Ground state of a quantum graph with three independent loops and seven Dirichlet ends

The wires are AB, AC, BD, CD, CE, CF, EG, FI, FM, GH, HJ, IK, IM, KL, LM, LN, AO, BO, DO, EO, GO, HO, KO of length 1. On each, the Hamiltonian is −d²/dx². At an end marked O, ψ = 0. At the vertices A to N, ψ is continuous and its outgoing slopes add up to zero. Bound the lowest level λ₁.

Bounds are rounded outwards (lower ones down, upper ones up), and the tabulated energies are rounded up. Gaps come from the printed bounds.

The total length is 23, and cutting HJ or LN would isolate a part from O, so rearrangement onto an interval with one free end gives λ₁ ≥ π²/2116 ≥ 0.00466.

The torsion function w solves −w″ = 1. Its vertex values, named after the vertices, obey Σ(own − neighbour's)/ℓ = Σℓ/2, summed over a vertex's wires, of lengths ℓ:

6A − 2B − 2C = 3
−2A + 6B − 2D = 3
−A + 4C − D − E − F = 2
−2B − 2C + 6D = 3
−2C + 6E − 2G = 3
−2C + 6F − 2I − 2M = 3
−2E + 6G − 2H = 3
−2G + 6H − 2J = 3
−2F + 6I − 2K − 2M = 3
−2H + 2J = 1
−2I + 6K − 2L = 3
−2K + 6L − 2M − 2N = 3
−2F − 2I − 2L + 6M = 3
−2L + 2N = 1

So (A, B, C, D, E, F, G, H, I, J, K, L, M, N) = (1515, 1297, 2387, 1515, 1470, 3900, 1162, 1155, 4073, 1442, 3079, 4303, 4379, 4590)/574.

wire | ℓ | w, with x from the first end | maximum | ∫w | ∫w²
AB | 1 | 1515/574 + 69x/574 − x²/2 | 2.647 at x = 69/574 | 2.533 | 6.43
AC | 1 | 1515/574 + 1159x/574 − x²/2 | 4.159 at C | 3.482 | 12.32
BD | 1 | 1297/574 + 505x/574 − x²/2 | 2.647 at x = 505/574 | 2.533 | 6.43
CD | 1 | 341/82 − 585x/574 − x²/2 | 4.159 at C | 3.482 | 12.32
CE | 1 | 341/82 − 45x/41 − x²/2 | 4.159 at C | 3.443 | 12.07
CF | 1 | 341/82 + 900x/287 − x²/2 | 6.794 at F | 5.560 | 31.49
EG | 1 | 105/41 − 3x/82 − x²/2 | 105/41 at E | 2.376 | 5.67
FI | 1 | 1950/287 + 230x/287 − x²/2 | 7.116 at x = 230/287 | 7.028 | 49.41
FM | 1 | 1950/287 + 383x/287 − x²/2 | 7.629 at M | 7.295 | 53.28
GH | 1 | 83/41 + 20x/41 − x²/2 | 2.143 at x = 20/41 | 2.102 | 4.42
HJ | 1 | 165/82 + x − x²/2 | 103/41 at J | 2.346 | 5.52
IK | 1 | 4073/574 − 101x/82 − x²/2 | 7.096 at I | 6.313 | 40.11
IM | 1 | 4073/574 + 593x/574 − x²/2 | 7.629 at M | 7.446 | 55.46
KL | 1 | 3079/574 + 1511x/574 − x²/2 | 7.497 at L | 6.514 | 42.81
LM | 1 | 4303/574 + 363x/574 − x²/2 | 7.696 at x = 363/574 | 7.646 | 58.46
LN | 1 | 4303/574 + x − x²/2 | 7.997 at N | 7.830 | 61.33
AO | 1 | 1515/574 − 614x/287 − x²/2 | 2.639 at A | 1.403 | 2.55
BO | 1 | 1297/574 − 505x/287 − x²/2 | 2.260 at B | 1.213 | 1.90
DO | 1 | 1515/574 − 614x/287 − x²/2 | 2.639 at D | 1.403 | 2.55
EO | 1 | 105/41 − 169x/82 − x²/2 | 105/41 at E | 1.364 | 2.41
GO | 1 | 83/41 − 125x/82 − x²/2 | 83/41 at G | 1.096 | 1.54
HO | 1 | 165/82 − 62x/41 − x²/2 | 2.012 at H | 1.089 | 1.53
KO | 1 | 3079/574 − 1396x/287 − x²/2 | 5.364 at K | 2.765 | 10.05

For a positive function, the least value of −w″/w is a lower bound (Barta), so λ₁ ≥ 1/max w ≥ 0.1250. As a trial state, w gives λ₁ ≤ ∫w/∫w² ≈ 88.26/480.1, at most 0.1839.

Grounding one more vertex (ψ = 0 there) gives a lowest level of at most λ₂. The new torsion function peaks at 7.498 for A, 7.711 for B, 87/14 for C, 7.498 for D, 7.550 for E, 15/4 for F, 7.860 for G, 7.945 for H, 3.250 for I, 7.972 for J, 3.835 for K, 3.333 for L, 2.374 for M and 4.837 for N. With M grounded it has A = 13749/7351, B = 25683/14702, C = 17379/7351, D = 13749/7351, E = 27505/14702, F = 27127/14702, G = 12852/7351, H = 13777/7351, I = 12285/7351, J = 34905/14702, K = 12265/7351, L = 26967/14702, N = 17159/7351 and peaks at J, so Barta gives λ₂ ≥ 0.421.

With more digits, the energy of w is 88.262/480.05 ≈ 0.18386, and its variance is 23/480.05 − 0.18386² ≈ 0.01411. Temple's bound is 0.18386 − 0.01411/(0.421 − 0.18386), so λ₁ ≥ 0.1243, no better than Barta's 0.1250. Each further step solves −v″ = w and replaces w by v. The table gives its energy and variance, and Temple's bound both with λ₂ ≥ 0.421 and with λ₂ ≥ 0.581, which an exact count of levels proves.

step | upper | variance | lower, with 0.421 | with 0.581 | smaller gap/upper | time so far
1 | 0.1839 | 0.01411 | 0.1243 | 0.1483 | 19% | <1 ms
2 | 0.1642 | 0.000694 | 0.1614 | 0.1625 | 1.0% | 4 ms
3 | 0.16269 | 5.3×10⁻⁵ | 0.16248 | 0.16256 | 0.080% | 7 ms
4 | 0.16257152 | 4.13×10⁻⁶ | 0.1625555 | 0.1625616 | 0.0061% | 10 ms